Bound states of a waveguide link with two leads

· · · · · · ← A ·
· · · · · · · B ·
· · C · D · · E F
· G H I J K L M ·
← N · O · P · · ·
· · · Q · R · · ·

The lettered columns are 2, 3, 3, 2, 3, 2, 3 and 3 wide, and the rows, from the top, 3, 2, 3, 3, 2 and 3 high. Each arrow continues its row or column to infinity. With hard walls, bound the eigenvalues λₙ of −∇² below the continuum.

Bounds are rounded outwards (lower ones down, upper ones up). Gaps and binding energies come from the printed numbers.

The leads are 2 and 3 wide, so the continuum's edge is π²/9 = 1.096623. Hersch's method gives each shared border its own number p, and adds p∫ψ² over that border to the energy on one side and −p∫ψ² on the other, which changes nothing in total. Each piece then separates into intervals with these Robin coefficients at their ends (∞ at walls), and λ₁ is at least the lowest piece's level. The table gives each interval's two coefficients and its ground state, with rounded constants and coordinates measured within the piece, and adds up the exact levels, each rounded down.

piece | x ends: ground state | y ends: ground state | level ≥
A | (0.66, ∞): sin(0.762(3−x)) | (−0.2, ∞): sin(0.351(3−y)) | 0.580 + 0.123 = 0.703
B | (∞, ∞): sin(πx/3) | (−0.6, 0.2): cosh(0.649(2−y) + 0.32) | 1.096 − 0.422 = 0.674
C | (∞, ∞): sin(πx/3) | (−0.7, ∞): sinh(0.676(3−y)) | 1.096 − 0.458 = 0.638
D | (∞, ∞): sin(πx/2) | (−1.3, ∞): sinh(1.30(3−y)) | 2.467 − 1.688 = 0.779
E | (∞, 0.7): sin(0.770x) | (−0.1, 0.6): sin(0.265(3−y) + 0.42) | 0.592 + 0.070 = 0.662
F | (−0.7, ∞): sinh(0.676(3−x)) | (∞, ∞): sin(πy/3) | −0.458 + 1.096 = 0.638
G | (∞, −0.5): x | (0.9, ∞): sin(0.804(3−y)) | 0.646
H | (0.5, −0.1): sin(0.243x + 0.45) | (∞, 0.7): sin(0.770y) | 0.058 + 0.592 = 0.650
I | (0.1, 0.1): cos(0.252x − 0.38) | (0.6, ∞): sin(0.749(3−y)) | 0.063 + 0.560 = 0.623
J | (−0.1, 0): cosh(0.231(2−x)) | (∞, 1.3): sin(0.854y) | −0.054 + 0.728 = 0.674
K | (0, 0.5): cos(0.329x) | (0.6, ∞): sin(0.749(3−y)) | 0.108 + 0.560 = 0.668
L | (−0.5, −0.1): cosh(0.627(2−x) − 0.16) | (∞, ∞): sin(πy/3) | −0.393 + 1.096 = 0.703
M | (0.1, ∞): sin(0.580(3−x)) | (∞, 0.1): sin(0.580y) | 0.336 + 0.336 = 0.672
N | (1.34, ∞): sin(1.20(2−x)) | (∞, −0.9): sinh(0.839y) | 1.451 − 0.705 = 0.746
O | (∞, ∞): sin(πx/3) | (0.7, −0.6): sinh(0.590y + 1.2) | 1.096 − 0.349 = 0.747
P | (∞, ∞): sin(πx/3) | (0.7, −0.6): sinh(0.590y + 1.2) | 1.096 − 0.349 = 0.747
Q | (∞, ∞): sin(πx/3) | (∞, −0.7): sinh(0.676y) | 1.096 − 0.458 = 0.638
R | (∞, ∞): sin(πx/3) | (∞, −0.7): sinh(0.676y) | 1.096 − 0.458 = 0.638

The lead at N, with p = −1.34, has π²/4 − 1.34² ≥ 0.671 and the lead at A, with p = −0.66, has π²/9 − 0.66² ≥ 0.661. So λ₁ ≥ 0.623.

Cutting off a lead 1.5 widths down with a Robin wall of coefficient κ leaves a tail that costs at least its threshold minus κ². So λₙ is at least the smaller of that and the cut region's n-th level, which finite elements bound by Lehmann–Goerisch. The same functions, with tails that decay at the rate κ, give upper bounds. Binding is the edge minus the upper bound.

n | widest lead's κ | lower | upper | binding/edge | gap/binding
1 | 0.5592 | 0.783743 | 0.783765 | 28.5% | 0.0070%
2 | 0.503 | 0.843482 | 0.843507 | 23.1% | 0.0099%
3 | 0.455 | 0.889472 | 0.889510 | 18.9% | 0.018%
4 | 0.2461 | 1.03599 | 1.03603 | 5.53% | 0.066%
5 | 0.2059 | 1.05416 | 1.05420 | 3.87% | 0.094%

Neumann cuts at the arrows' tails (Robin ones in narrower leads) leave level 6 at or above 1.234, so exactly five levels lie below the edge. The maps give the trial probabilities in percent (uncertified), with the sign of ψ, or ± where both signs matter.

n = 1, with under 1% in the leads:
 ·  ·  ·  ·  ·  · <1  ·
 ·  ·  ·  ·  ·  · <1  ·
 ·  3  · <1  ·  ·  1 <1
 1 22 36 12 13  2  1  ·
<1  ·  6  ·  2  ·  ·  ·
 ·  ·  1  · <1  ·  ·  ·

n = 2, with under 1% in the leads:
  ·   ·   ·   ·   ·   ·  +2   ·
  ·   ·   ·   ·   ·   ·  +6   ·
  ·  −1   ·  <1   ·   · +39  +7
 −1  −6  −3  +1  +8  +6 +17   ·
 <1   ·  −1   ·  +2   ·   ·   ·
  ·   ·  <1   ·  <1   ·   ·   ·

n = 3, with under 1% in the leads:
  ·   ·   ·   ·   ·   ·  −2   ·
  ·   ·   ·   ·   ·   ·  −3   ·
  ·  −3   ·  <1   ·   · −15  −3
 −2 −14  −3  +7 +34  +3  −2   ·
 <1   ·  <1   ·  +8   ·   ·   ·
  ·   ·  <1   ·  +1   ·   ·   ·

n = 4, with 16% in the leads:
  ·   ·   ·   ·   ·   · +22   ·
  ·   ·   ·   ·   ·   ·  +6   ·
  ·  −5   ·  <1   ·   ·  ±1  <1
 −3 −15 +11  +4  −2  −4  −5   ·
 <1   ·  +4   ·  −1   ·   ·   ·
  ·   ·  +1   ·  <1   ·   ·   ·

n = 5, with 19% in the leads:
  ·   ·   ·   ·   ·   · +20   ·
  ·   ·   ·   ·   ·   ·  +4   ·
  ·  +4   ·  <1   ·   ·  −3  −1
 +3 +14 −12  −2  +5  +1  −2   ·
 <1   ·  −6   ·  +2   ·   ·   ·
  ·   ·  −1   ·  +1   ·   ·   ·